Alignment of SCSe in 20 GW/cm²

Treat SCSe as a rigid linear rotor with B = 2.04 GHz. A nonresonant laser of 20 GW/cm², polarized linearly, acts on its polarizability anisotropy of 9.7 Å³ (B3LYP/def2-TZVPPD). The coupling is 0.3163 GHz per Å³·GW/cm². In units of B, rounded, with constants dropped and nuclear spin ignored,

H = J² − 30.1 cos²θ,

where θ is the angle between axis and field. The angular momentum J has projection M = 2 on the field. Bound the lowest energy E in this sector, and its ⟨cos²θ⟩. All claims are about this model, not about experiment.

Bounds, including derived ones and the tabulated min U and max U, are rounded outwards (lower ones down, upper ones up). Slacks come from the printed numbers.

Put c = cos θ and write the state's θ dependence as (1 − c²)f(c). Then H takes f to −(1 − c²)f″ + 6cf′ + (6 − 30.1c²)f. Dropping the derivatives gives E ≥ −24.10, from c = −1. The field-free state f = 1 has ⟨c⟩ = 0 and ⟨c²⟩ = 1/7, so E ≤ 1.700.

For f = exp(∫W dc) the local energy is

U = 6 − 30.1c² + 6cW − (1 − c²)(W′ + W²),

and Barta's inequalities put E between its least and greatest values on [−1, 1]. The least is concave in W, so finding a good polynomial W is a convex problem.

W = 4.5c gives U = 1.5 − 18.85c² + 20.25c⁴, with minima −2.89 at c = ±0.68.

W = 5.592c − 1.91c³ gives U ≈ 0.408 − 16.4965c² + 35.4419c⁴ − 25.0095c⁶ + 3.6481c⁸, with minima −2.043 at c = ±0.6 and −2.008 at c = ±1.

W = 6.696c − 5.4c³ + 2.77c⁵ gives U ≈ −0.696 − 11.8644c² + 54.7032c⁴ − 108.1026c⁶ + 96.1718c⁸ − 37.5889c¹⁰ + 7.6729c¹², with minima −1.604 at c = ±0.46 and −1.604 at c = ±0.82.

In the table, Ritz's upper bound uses a polynomial f of one degree more than W. Degree 25 gives E ≤ −1.44469794, which is 3.14 below the field-free state's energy. Slack is the distance from min U up to that bound, relative to 3.14. The moments are those of the dual optimum, an uncertified distribution on the lowest points of U.

degree of W | min U | slack | max U | Ritz | ⟨c²⟩ | time
1 | −2.9 | 46% | 2.9 | −1.05 | 0.463 | 40 ms
3 | −2.05 | 19% | 0.5 | −1.432 | 0.431 | 70 ms
5 | −1.61 | 5.3% | 0.3 | −1.44458 | 0.412 | 100 ms
7 | −1.518 | 2.3% | −1.06 | −1.44469751 | 0.406 | 100 ms
9 | −1.465 | 0.65% | −0.73 | −1.44469794 | 0.400 | 200 ms
11 | −1.4531 | 0.27% | −1.398 | −1.44469794 | 0.398 | 300 ms

The state of degree 25 has ⟨c²⟩ = 0.396. Altogether −1.4531 ≤ E ≤ −1.44469794, or about −2.947 GHz for SCSe. Ritz's bound is at least as close as Barta's in every row.

E is concave in the coupling x = 30.1 of cos²θ, with slope −⟨cos²θ⟩. Lower bounds on either side (each from its own W), with the Ritz bound at x (rounded up), therefore enclose the slope. W of degree 1 gives E ≥ 1.2 at x = 20.1 and E ≥ −7.9 at 40.1, so (1.2 + 1.4)/10 ≤ ⟨cos²θ⟩ ≤ (−1.4 + 7.9)/10, or 0.26 ≤ ⟨cos²θ⟩ ≤ 0.65. W of degree 3 gives E ≥ 1.7 at x = 20.1 and E ≥ −6.8 at 40.1, so (1.7 + 1.4)/10 ≤ ⟨cos²θ⟩ ≤ (−1.4 + 6.8)/10, or 0.31 ≤ ⟨cos²θ⟩ ≤ 0.54. W of degree 11 gives E ≥ −1.061 at x = 29.1 and E ≥ −1.857 at 31.1, so (−1.061 + 1.444)/1 ≤ ⟨cos²θ⟩ ≤ (−1.444 + 1.857)/1, or 0.383 ≤ ⟨cos²θ⟩ ≤ 0.413.

Gaps and ratios use the printed bounds unless stated. Intermediate decimals and uncertified values are each rounded from full precision. The final lower bound is the table's at degree 11.